Weighted clusters for the SU(4) Heisenberg model on the frustrated bilayer breathing kagome lattice, J = (1, 0.2, 0.6, 0.5, 0.4)

SU(4) spins, each with four colours, sit on the infinite frustrated bilayer breathing kagome lattice. Its 2D cell has six sites (A1 to A6), and A4(0,−1) is A4 shifted by (0,−1) cells. Each cell's 27 bonds form five symmetry classes:
class 1, J₁ = 1: A1–A4, A1–A5, A2–A3, A2–A6, A3–A6, A4–A5 (in a layer, making triangles)
class 2, J₂ = 0.2: A1–A4(0,−1), A1–A5(1,−1), A2–A3(0,−1), A2–A6(1,−1), A3–A6(1,0), A4–A5(1,0) (in a layer, making triangles)
class 3, J₃ = 0.6: A1–A2, A3–A4, A5–A6 (rungs, making dimers)
class 4, J₄ = 0.5: A1–A3, A1–A6, A2–A4, A2–A5, A3–A5, A4–A6 (diagonals between the layers, making hexagons)
class 5, J₅ = 0.4: A1–A3(0,−1), A1–A6(1,−1), A2–A4(0,−1), A2–A5(1,−1), A3–A5(1,0), A4–A6(1,0) (diagonals between the layers, making hexagons)
H = Σ J Pᵢⱼ counts each bond once. Pᵢⱼ swaps two sites' colours. Bound the ground-state energy per site, e.

Bounds are rounded outwards (lower ones down, upper ones up). Gaps and percentages come from the printed numbers.

Let p₁, p₂, p₃, p₄, p₅ be the means of ⟨P⟩ over each class. Then e = p₁ + 0.2 p₂ + 0.3 p₃ + 0.5 p₄ + 0.4 p₅. The contents of Young diagrams with at most four rows show p₁ ≥ −1 on a bond, 2p₁ + 2p₅ ≥ −3 on a four-arm star (A1, A4, A5, A3(0,−1), A6(1,−1)), 2p₁ + 2p₂ + 2p₅ ≥ −3 on a six-arm star (A1, A4, A5, A3(0,−1), A4(0,−1), A5(1,−1), A6(1,−1)), 2p₁ + 2p₂ + p₃ + 2p₅ ≥ −3 on a seven-arm star (A1, A2, A4, A5, A3(0,−1), A4(0,−1), A5(1,−1), A6(1,−1)) and 6p₁ + 3p₃ + 6p₄ ≥ −5 on a 6-site simplex (A1, A2, A3, A4, A5, A6). Multiplying by 0.1, 0.1, 0.05, 0.05 and 1/12 and summing gives e ≥ −1.1167.

Any state bounds e from above. These repeat a unit along the given cell vectors, perhaps with commuting or disjoint gates on top, so that interval arithmetic can evaluate them on the infinite lattice.
optimized unit | repeated by | e ≤
18 unentangled spins | (1,1) (1,−2) | 0.1827
three 6-site clusters | (1,1) (1,−2) | −0.7707
three 6-site clusters joined by nine 2-site gates | (1,1) (1,−2) | −0.7730

For Anderson's cluster bound, spread one cell's total couplings, 6 for p₁, 1.2 for p₂, 1.8 for p₃, 3 for p₄ and 2.4 for p₅, over the matching terms in a cluster, to make an operator W. Averaged over its symmetry copies, ⟨W⟩ = 6e in the ground state, so e ≥ λ/6 for its lowest eigenvalue λ. The weights can be tuned, and other terms added with weights that cancel over equivalent places, since neither changes that average. These are four of 28 clusters tried with tuned weights, each the best trade-off of bound and simplicity in its size range, except III, picked as a weaker contrast:
I, a tetrahedron with two of its ten neighbours: A1, A2, A3, A4, A5, A5(1,−1)
II, A1 with seven of its nine neighbours: A1, A2, A4, A5, A3, A6, A4(0,−1), A5(1,−1)
III, a tetrahedron with four of its ten neighbours: A1, A2, A3(0,−1), A4(0,−1), A5, A6, A5(0,−1), A6(0,−1)
IV, a tetrahedron with two of its ten neighbours and four further sites: A1, A2, A3, A4, A5, A6, A3(−1,0), A4(−1,0), A1(−1,1), A2(−1,1)

The table has certified lower bounds on e, with the number of free weights in brackets. The gap is from a row's best bound to the best trial state's energy, relative to 1.3730, that state's depth below the infinite-temperature energy 0.6.
cluster | sites | bonds by class | equal weights | tuned weights | added pair terms | added three-site terms | gap | seconds
I | 6 | 4+1+2+4+1 | −1.4096 | −1.3467 (7) | none free | −1.3467 (14) | 42% | 0.3
II | 8 | 6+3+3+6+2 | −1.3049 | −1.0263 (7) | none free | −1.0250 (16) | 18% | 1
III | 8 | 4+2+4+4+2 | −1.7038 | −1.6914 (1) | none free | −1.6911 (2) | 67% | 0.6
IV | 10 | 6+6+5+6+6 | −1.1528 | −0.9572 (6) | none free | not run | 13% | 3
On IV, tuned weights close 52% of the gap from −1.1528 and added pair terms none. The 6 sites of I beat the 8 of III by 0.3444.

Number the sites of IV from 1 to 10. Each row's terms share its weight evenly.
for | terms | equal weight | mean in a ground state of that W | tuned weight
p₁ | 1–4, 2–3 | 2 | −0.996 | −0.03
p₁ | 1–5, 2–6, 3–6, 4–5 | 4 | −0.990 | 6.03
p₂ | 5–8, 5–9, 6–7, 6–10 | 0.8 | 0.335 | 1.02
p₂ | 7–10, 8–9 | 0.4 | −1.000 | 0.18
p₃ | 1–2, 3–4 | 0.72 | 0.175 | 0.52
p₃ | 5–6 | 0.36 | 0.158 | 1.16
p₃ | 7–8, 9–10 | 0.72 | −0.985 | 0.12
p₄ | 1–3, 2–4 | 1 | 0.082 | 0.52
p₄ | 1–6, 2–5, 3–5, 4–6 | 2 | 0.080 | 2.48
p₅ | 5–7, 5–10, 6–8, 6–9 | 1.6 | 0.149 | 2.28
p₅ | 7–9, 8–10 | 0.8 | −0.985 | 0.12
Equal weights let p₅ be −0.985 on 7–9 but 0.149 on the equivalent 5–7. Tuning gives these two terms the weights 0.060 and 0.57, and both means become −0.347 in a mixture of the tuned W's lowest states. For the Young diagrams [3,3,2,2], [4,2,2,2], [4,4,1,1], [4,3,2,1], [5,3,1,1], W's lowest levels are −5.7444, −5.6487, −5.6137, −5.5978, −5.4676, and no other sector goes below the least of them. With these rounded weights, interval Cholesky factorization proves W ≥ −5.7444, so e ≥ −0.9574. The table's −0.9572 comes from a separate certificate, with the weights tuned to seven decimals.

The best lower bound is the table's entry for IV with tuned weights, whose certificate isn't printed. So −0.9572 ≤ e ≤ −0.7730, which is 0.9557 to 1.1399 below the unentangled state's 0.1827.
uncertified mean | optimum of cluster IV | best trial state | difference × coefficient in e
p₁ | −0.9765 | −0.9948 | −0.0183
p₂ | 0.2328 | 0.2364 | 0.0007
p₃ | 0.1025 | 0.0551 | −0.0142
p₄ | 0.1615 | 0.1363 | −0.0126
p₅ | −0.3466 | 0.2247 | 0.2285
The last column adds up to 0.1841, which differs from cluster IV's gap of 0.1842 owing to rounding.

Retuning cluster II, without added terms, at other values of J₂ gives these bounds, beside some of its uncertified means:
J₂ | e ≥ | p₂
−0.4 | −1.2284 | 0.70
−0.2 | −1.1101 | 0.52
0 | −1.0228 | 0.25
0.4 | −1.1057 | −0.45
0.6 | −1.2137 | −0.61
1 | −1.5027 | −0.82
Used as a trial state at another J₂, the original ground state has energy e + (p₂)(J₂ − 0.2), which can't be below that row's bound. Since e ≤ −0.7730, J₂ = 1 gives p₂ ≥ (−1.5027 + 0.7730)/0.8 ≥ −0.913 and J₂ = −0.4 gives p₂ ≤ (−1.2284 + 0.7730)/(−0.6) ≤ 0.759.